Building the Kantorovich potential of three electrons on 8 sites of a square lattice

A finite lattice model has three electrons, at most one per site. The sites are A (0,0), B (1,0), C (0,1), D (1,1), E (2,1), F (0,2), G (1,2), H (0,3):

  A B
  C D E
  F G
  H

The softened Coulomb pair energy 200/√(r² + 2) is rounded to w = 115, 100, 82, 76, 63, 60, 58 at squared distances r² = 1, 2, 4, 5, 8, 9, 10. The mean occupations are ρ = A 0.45, B 0.25, C 0.5, D 0.15, E 0.45, F 0.45, G 0.35, H 0.4. A plan is a mixture of configurations (lists of occupied sites) with these means, and V is the least mean repulsion of any plan. No quantum state with these occupations has less.

The pair energies are
    B   C   D   E   F   G   H
A 115 115 100  76  82  76  60
B     100 115 100  76  82  58
C         115  82 115 100  82
D             115 100 115  76
E                  76 100  63
F                     115 115
G                         100

Given any potential u on the sites, call a configuration's repulsion minus its sum of u its net energy. If c is the lowest of the 56 net energies, averaging gives V ≥ c + Σ u_i ρ_i. Start from the Fermi–Amaldi potential, 2/3 of Σ_{j≠i} w_ij ρ_j, rounded: u = A 149, B 167, C 167, D 199, E 141, F 166, G 172, H 139. The lowest is BDH, with c = 249 − 167 − 199 − 139 = −256, so V ≥ −256 + 476.1 = 220.1.

If every lowest configuration has at most k electrons in a set S, but ρ(S) > k, raising u on S by δ gains δ(ρ(S) − k), until a fuller configuration ties. Each step scans many sets for an S with a large gain. It lists the configurations that are lowest, then one that ties with them soonest and its present net energy.
1. S = CEF has ρ = 1.4 but gets none from BDH. BDF has 1 there, at 291 − 167 − 199 − 166 = −241, so δ = 15. Now u = (149, 167, 182, 199, 156, 181, 172, 139), c = −256, V ≥ 241.1.
2. S = ACG has ρ = 1.3 but gets none from BDF, BDH. AEF has 1 there, at 234 − 149 − 156 − 181 = −252, so δ = 4. Now u = (153, 167, 186, 199, 156, 181, 176, 139), c = −256, V ≥ 246.3.
3. S = ACFGH has ρ = 2.15 but gets at most 2 from AEF, BDF, BDH. AFG has 3 there, at 273 − 153 − 181 − 176 = −237, so δ = 19. Now u = (172, 167, 205, 199, 156, 200, 195, 158), c = −294, V ≥ 249.15.
4. S = BC has ρ = 0.75 but gets none from AEF, AFG. BCH has 2 there, at 240 − 167 − 205 − 158 = −290, so δ = 4/2 = 2. Now u = (172, 169, 207, 199, 156, 200, 195, 158), c = −294, V ≥ 250.65.
5. S = ABCDEG has ρ = 2.15 but gets 2 from AEF, AFG, BCH, CEH. BCG has 3 there, at 282 − 169 − 207 − 195 = −289, so δ = 5. Now u = (177, 174, 212, 204, 161, 200, 200, 158), c = −304, V ≥ 251.4.
6. S = CDF has ρ = 1.1 but gets 1 from AEF, AFG, BCG, BCH, CEH. CDH has 2 there, at 273 − 212 − 204 − 158 = −301, so δ = 3. Now u = (177, 174, 215, 207, 161, 203, 200, 158), c = −307, V ≥ 251.7.
7. S = BDEFGH has ρ = 2.05 but gets 2 from AEF, AFG, BCG, BCH, CDH, CEH. BFG has 3 there, at 273 − 174 − 203 − 200 = −304, so δ = 3. Now u = (177, 177, 215, 210, 164, 206, 203, 161), c = −313, V ≥ 251.85.
8. S = ABDEGH has ρ = 2.05 but gets 2 from AEF, AFG, BCG, BCH, BFG, CDH, CEH. ADH has 3 there, at 236 − 177 − 210 − 161 = −312, so δ = 1. Now u = (178, 178, 215, 211, 165, 206, 204, 162), c = −315, V ≥ 251.9.

The lowest configurations can now be mixed into ρ, and such a plan attains the bound:
probability | configuration | repulsion | sum of u
0.25 | AEF | 76 + 82 + 76 = 234 | 549
0.2 | CEH | 82 + 82 + 63 = 227 | 542
0.15 | AFG | 82 + 76 + 115 = 273 | 588
0.15 | BCG | 100 + 82 + 100 = 282 | 597
0.1 | CDH | 115 + 82 + 76 = 273 | 588
0.05 | ADH | 100 + 60 + 76 = 236 | 551
0.05 | BCH | 100 + 58 + 82 = 240 | 555
0.05 | BFG | 76 + 82 + 115 = 273 | 588
Hence V = 0.25·234 + 0.2·227 + 0.15·273 + 0.15·282 + 0.1·273 + 0.05·236 + 0.05·240 + 0.05·273 = 251.9, which is 105.27 below the mean field, Σ_{i<j} w_ij ρ_i ρ_j ≈ 357.17. Relative to that 105.27, the gap was 30% initially, 5.3% after step 2, 1.2% after step 4, 0.19% after step 6 and 0.047% after step 7.

An error in the potential leaves the bound valid, at this price:
change | a lowest configuration | change in c | change in Σ u_i ρ_i | loss
u_C + 5 | BCG | −5 | 2.5 | 2.5
u_C − 5 | ADH | 0 | −2.5 | 2.5
u_E + 5 | AEF | −5 | 2.25 | 2.75
u_E − 5 | ADH | 0 | −2.25 | 2.25
u_H + 5 | ADH | −5 | 2 | 3
u_H − 5 | AEF | 0 | −2 | 2
u_B + 5 | BCG | −5 | 1.25 | 3.75
u_B − 5 | ADH | 0 | −1.25 | 1.25